Frustrating spins 5/2 on a centred wheel with 5 spokes

All 6 sites have spin s = 5/2. H = Σ J Sᵢ·Sⱼ over 10 bonds:
J = 3 on 1–2, 1–5, 3–4, 4–5
J = 2 on 1–6, 4–6
J = x on 2–3, 2–6, 3–6, 5–6
As x rises from 0, bound the first point x* at which the ground state's total spin changes.

Bounds are rounded outwards (lower ones down, upper ones up), and the intercepts and slopes of the states' lines are rounded up. Percentages come from the printed bounds.

Write H = A + xB. For x ≤ 0, Lieb–Mattis applies to the sublattices {1,4} and {2,3,5,6}, of spins 2×5/2 = 5 and 4×5/2 = 10, so S = 5. Let E be the lowest energy with S = 5, and F that of the other 15 sectors. Certified diagonalization (0.5 s) gives, at x = 0:
S | multiplets | energy ≥ | slope ⟨B⟩ ≤
1 | 315 | −89.693 | −0.096
2 | 475 | −96.058 | 4.147
3 | 575 | −101.971 | 9.612
4 | 609 | −107.522 | 16.314
5 | 581 | −112.773 | 24.258
6 | 505 | −100.893 | 24.345
7 | 405 | −87.049 | 24.406
8 | 300 | −71.213 | 24.449
The 8 sectors left out have energy ≥ −82.783.

Split B into solvable pieces, with S(…) summing spins:
  0.5 S(2,3,6)² ≥ 0.5×(1/2)×(3/2) = 0.375
  S₅·S₆ ≥ −(5/2)×(5/2 + 1) = −8.75
Subtract the squares' s(s+1) terms, 1.5×8.75 = 13.125. So B ≥ 0.375 − 8.75 − 13.125 = −21.5. By Weyl, F ≥ −107.522 − 21.5x while E's state at x = 0 gives E ≤ −112.772 + 24.258x, so x* ≥ 5.25/45.758 ≥ 0.114.

E and F are concave, so they lie above their chords and below their states' lines ⟨A⟩ + x⟨B⟩. The spin holds while one of E's lines is under F's chords, and has changed once one of F's lines is under E's chords. A coarse scan first finds the spin changed at x = 1, so start there.
x = 1: E ≥ −88.852 with line −112.262 + 23.412x, and F ≥ −92.77 (S = 3) with line −101.435 + 8.666x.
  −112.772 + 24.258x minus F's chord is −5.25 at 0 and 4.256 at 1, so x* ≥ 1×5.25/9.506 ≥ 0.55.
  S = 4's line from x = 0, −107.521 + 16.314x, minus E's chord is 5.252 at 0 and −2.355 at 1, so x* ≤ 1×5.252/7.607 ≤ 0.70.
x = 0.6: E ≥ −98.319 with line −112.646 + 23.88x, and F ≥ −97.87 (S = 4) with line −107.357 + 15.814x.
  [0, 0.6] is safe: at worst, at 0.6, −98.318 < −97.870.
  −112.646 + 23.88x minus F's chord is −0.448 at 0.6 and 4.004 at 1, so x* ≥ 0.6 + 0.4×0.448/4.452 ≥ 0.640.
  −107.357 + 15.814x minus E's chord is 0.4504 at 0.6 and −2.691 at 1, so x* ≤ 0.6 + 0.4×0.4504/3.1414 ≤ 0.658.
x = 0.67: E ≥ −96.649 with line −112.6054 + 23.8156x, and F ≥ −96.7653 (S = 4) with line −107.3071 + 15.7341x.
  −112.6054 + 23.8156x minus F's chord is −0.44604 at 0.6 and 0.116352 at 0.67, so x* ≥ 0.6 + 0.07×0.44604/0.562392 ≥ 0.6555.
  −107.3071 + 15.7341x minus E's chord is 0.45236 at 0.6 and −0.116253 at 0.67, so x* ≤ 0.6 + 0.07×0.45236/0.568613 ≤ 0.6557.

So 0.6555 ≤ x* ≤ 0.6557. The width is 0.031% of the lower end, and Weyl's bound reached 17% of that end. To first order in x, S = 4 would cross at (−107.522 + 112.773)/(24.258 − 16.314) ≈ 0.661. Classical spins start to cant near 0.625. Further diagonalization finds a ground state with S = 4 at x = 0.657; S = 3 at x = 1; S = 0 at x = 2 and 3; S = 1 at x = 4, 6, 10 and 20.